How many s, p, d and f electrons does Xe²¹⁺ have?

Xe²¹⁺ (arsenic-like xenon) has 33 electrons and a fixed nucleus, with H = Σᵢ(−½∇ᵢ² − 54/rᵢ) + W (continuum, nonrelativistic, atomic units), where W sums 1/rᵢⱼ over 528 pairs. Let n count the electrons with orbital angular momentum l. Bound ⟨n⟩ in an exact ground state, of energy E.

Bounds are rounded outwards (lower ones down, upper ones up). The gap and percentages come from the printed numbers.

The Hartree–Fock determinant [Ar] 3d¹⁰ 4s² 4p³ ⁴S° gives E ≤ −7041. So for any number t, a lower bound L on H + tn gives, in the ground state, t⟨n⟩ ≥ L − E ≥ L + 7041. Smearing the 33 electrons to Gaussians of width s lowers their repulsion, and their difference from a screening charge (charges q shaped like exp(−r²/a²)) has a positive Coulomb energy. Dropping that square gives Onsager's inequality W ≥ Σᵢu(rᵢ) − D, with u(r) = maxₛ[Σq erf(r/√(a² + s²))/r − 1/(√(2π)s)] and D = ΣΣqq′/√(π(a² + a′²)). That leaves independent electrons, whose lowest levels we add up. At t = 0, (q, a) = (1.7, 0.027), (5.9, 0.079), (16.7, 0.22), (8.6, 0.52) gives D ≤ 1964.24 (the unrounded sum of self-energies near 42.7, 176, 506, 56.7 and cross terms near 136, 145, 31.7, 476, 109, 287). At a few radii, with one term for each Gaussian and the smeared electron's self-energy last, adding the terms as rounded:

r | best s | u(r) | screened charge 54 − ru
0.02 | 0.020 | 51 + 80 + 85 + 19 − 20 = 215 | 49.7
0.05 | 0.029 | 31.5 + 70.7 + 83.5 + 18.6 − 13.8 = 190.5 | 44.5
0.1 | 0.045 | 16.9 + 51.9 + 78.7 + 18.4 − 8.9 = 157.0 | 38.3
0.2 | 0.075 | 8.5 + 29.2 + 64.8 + 17.6 − 5.3 = 114.8 | 31.0
0.5 | 0.18 | 3.40 + 11.80 + 32.97 + 13.78 − 2.22 = 59.73 | 24.1
1 | 0.41 | 1.70 + 5.90 + 16.66 + 8.32 − 0.97 = 31.61 | 22.4
2 | 0.90 | 0.85 + 2.94 + 8.33 + 4.27 − 0.44 = 15.95 | 22.1

Lower bounds on the filled levels of −½∇² − 54/r + u are 1s² −1249.95, 2s² −212.28, 2p⁶ −202.34, 3s² −61.75, 3p⁶ −57.40, 3d¹⁰ −49.15, 4s² −26.52, 4p³ −24.78, so E ≥ −5225.28 − 1964.24 ≥ −7190. That gap, 149 or 2.1% of the upper bound's size, gets divided by t, so t can't be small, while a large t distorts the atom.

The term tn shifts every level of one l by t, so t > 0 bounds the count from below and t < 0 from above. Each time the screening is refitted and the levels are refilled. An l that the determinant leaves empty is only lowered. The table has the best t of a round series, and, if that gives information, a smaller and a larger one.

l | t | L | count
s | 100 | −6708 | ≥ 3.3
s | 200 | −6316 | ≥ 3.6
s | 500 | −5716 | ≥ 2.6
s | −20 | −7373 | ≤ 16.6
s | −50 | −7714 | ≤ 13.5
s | −100 | −8734 | ≤ 17.0
p | 20 | −6941 | ≥ 5.0
p | 50 | −6655 | ≥ 7.7
p | 100 | −6355 | ≥ 6.8
p | −20 | −7527 | ≤ 24.3
p | −50 | −8116 | ≤ 21.5
p | −100 | −9512 | ≤ 24.8
d | 15 | −7040 | ≥ 0.06
d | 30 | −6903 | ≥ 4.6
d | 70 | −6856 | ≥ 2.6
d | −20 | −7471 | ≤ 21.5
d | −50 | −7985 | ≤ 18.9
d | −100 | −9125 | ≤ 20.9
f | −15 | −7228 | ≤ 12.5
f | −30 | −7303 | ≤ 8.8
f | −70 | −7917 | ≤ 12.6

With the s levels raised by 200, (q, a) = (1.7, 0.029), (4.6, 0.076), (14.5, 0.21), (12, 0.53) gives D ≤ 1739.43 and, per electron, the lower bounds 1s² −1067.28, 2p⁶ −214.41, 3p⁶ −62.63, 3d¹⁰ −55.06, 4p⁶ −26.43, 4d³ −23.37, so H + tn ≥ −4576.09 − 1739.43 ≥ −6316. Compared with t = 0, the filling has 3 more in 4p and 3 more in 4d, with 2 fewer in 2s, 2 fewer in 3s and 2 fewer in 4s. Hence the s count is ≥ (−6316 + 7041)/200 ≥ 3.6.

With the p levels lowered by 50, (q, a) = (1.9, 0.029), (6.8, 0.084), (12.9, 0.25), (11.1, 0.78) gives D ≤ 1583.41 and, per electron, the lower bounds 1s² −1268.51, 2p⁶ −269.95, 2s² −229.53, 3p⁶ −118.78, 4p⁶ −79.58, 3s² −72.72, 5p⁶ −65.86, 3d³ −61.82, so H + tn ≥ −6532.00 − 1583.41 ≥ −8116. Compared with t = 0, the filling has 3 more in 4p and 6 more in 5p, with 7 fewer in 3d and 2 fewer in 4s. Hence the p count is ≤ (−8116 + 7041)/(−50) ≤ 21.5.

With the d levels lowered by 50, (q, a) = (1.9, 0.029), (6.4, 0.09), (11.7, 0.2), (12.9, 0.57) gives D ≤ 1767.07 and, per electron, the lower bounds 1s² −1261.29, 2s² −220.62, 2p⁶ −211.07, 3d¹⁰ −105.27, 4d¹⁰ −73.69, 3s² −67.23, 5d −63.29, so H + tn ≥ −6217.59 − 1767.07 ≥ −7985. Compared with t = 0, the filling has 10 more in 4d and 1 more in 5d, with 6 fewer in 3p, 2 fewer in 4s and 3 fewer in 4p. Hence the d count is ≤ (−7985 + 7041)/(−50) ≤ 18.9.

Taking the best rows, and that each count lies between 0 and 33:

l | determinant | certified
s | 2 + 2 + 2 + 2 | 3.6 to 13.5
p | 6 + 6 + 3 | 7.7 to 21.5
d | 10 | 4.6 to 18.9
f | 0 | 0.0 to 8.8

The lower bounds account for 15.9 of the 33 electrons, or 48%. The table shows a positive mean count for s, p and d, and leaves that open for f.